Two electrons on a 4-sphere, between two solvable couplings

Two electrons on the surface of a 4-sphere in ℝ⁵ have H = −½(∇₁² + ∇₂²) + V, with V = 12/r along the chord r, for unit radius. For a radius of 12 bohr the energy is E/144 hartree. E is the lowest level of symmetry ³Dᵉ, whose states are functions of r times x₁y₁ − x₂y₂.

Bounds are rounded outwards (lower ones down, upper ones up), and λ's fraction of the way between the solvable couplings is rounded down. Relative errors come from the printed numbers.

Write the state as f(r) times the free state with orbital momenta 0 and 2. On f, H = 5 + K + V, and means ⟨…⟩ have the weight r⁵(4 − r²)² on [0, 2]. Here Krᵏ = ¼k(k + 10) rᵏ − k(k + 4) rᵏ⁻². With V = λ/r and ε = E − 5, f = Σcₖrᵏ needs k(k + 4)cₖ = λcₖ₋₁ + [¼(k − 2)(k + 8) − ε]cₖ₋₂, with c₀ = 1.

To end at degree 2 the series needs ε = 6, and then c₁ = (1/5)λ, c₂ = −1/2 + (1/60)λ² and c₃ = −(23/420)λ + (1/1260)λ³. The largest zero of c₃, λ² = 69, λ ≈ 8.30662, gives the nodeless ground state f ≈ 1 + 1.661r + 0.6500r².

To end at degree 3 the series needs ε = 39/4, and then c₁ = (1/5)λ, c₂ = −13/16 + (1/60)λ², c₃ = −(59/560)λ + (1/1260)λ³ and c₄ = 195/2048 − (47/8960)λ² + (1/40320)λ⁴. The largest zero of c₄, λ² = 423/4 + √7344, λ ≈ 13.8364, gives likewise f ≈ 1 + 2.767r + 2.378r² + 0.6446r³.

ε(λ) is concave, being a minimum of linear functions, and λ = 12 lies at least 0.66790 of the way from 8.30662 to 13.8364, so ε ≥ 6 + 0.66790 × 15/4 ≥ 8.504. The two exact states, used as trial states, give the tangents 6 + 3.69338 × 0.69186 ≤ 8.5554 and 39/4 − 1.8364 × 0.66612 ≤ 8.5268, whose slopes are their means of 1/r.

At λ = 12 itself, take ε = 8.35, the best from a scan, and stop at degree 3, working with exact coefficients and rounding only for display:
f ≈ 1 + 2.4r + 1.7042r² + 0.33381r³
(K + V − 8.35)f ≈ 0.0009226r² + 0.4673r³.
Both are positive, so Barta gives ε ≥ 8.35.
With 10.42 and degree 2:
f ≈ 1 + 2.4r + 1.5317r²
(K + V − 10.42)f ≈ −0.02800r − 6.770r².
Their signs differ everywhere, so the mean energy is lower and ε ≤ 10.42.

⟨Krᵏ⟩ = 0 and ⟨r⟩ = 320/231 give ⟨r²⟩ = 2, ⟨r³⟩ = 1280/429, ⟨r⁴⟩ = 32/7, ⟨r⁵⟩ = 1024/143 and ⟨r⁶⟩ = 80/7. So Barta's unrounded f has ⟨f²⟩ ≈ 82.406, mean 8.35 + 0.1701984 and variance 0.001397. The series ends at degree 4 with one change of sign at λ ≈ 9.797, where the second level is therefore at least 14, and it rises with λ, so Temple subtracts 0.001397/(14 − 8.5201984).

Against the estimate ε ≈ 8.52000457 from 14 powers:
method | ε | relative error
chord | ≥ 8.504 | 0.19%
series of degree 3 | ≥ 8.35 | 2.0%
Temple | ≥ 8.519943 | 0.00072%
better tangent | ≤ 8.5268 | 0.080%
series of degree 2 | ≤ 10.42 | 22%
mean of Barta's f | ≤ 8.52020 | 0.0023%
Hence 13.519943 ≤ E ≤ 13.52020.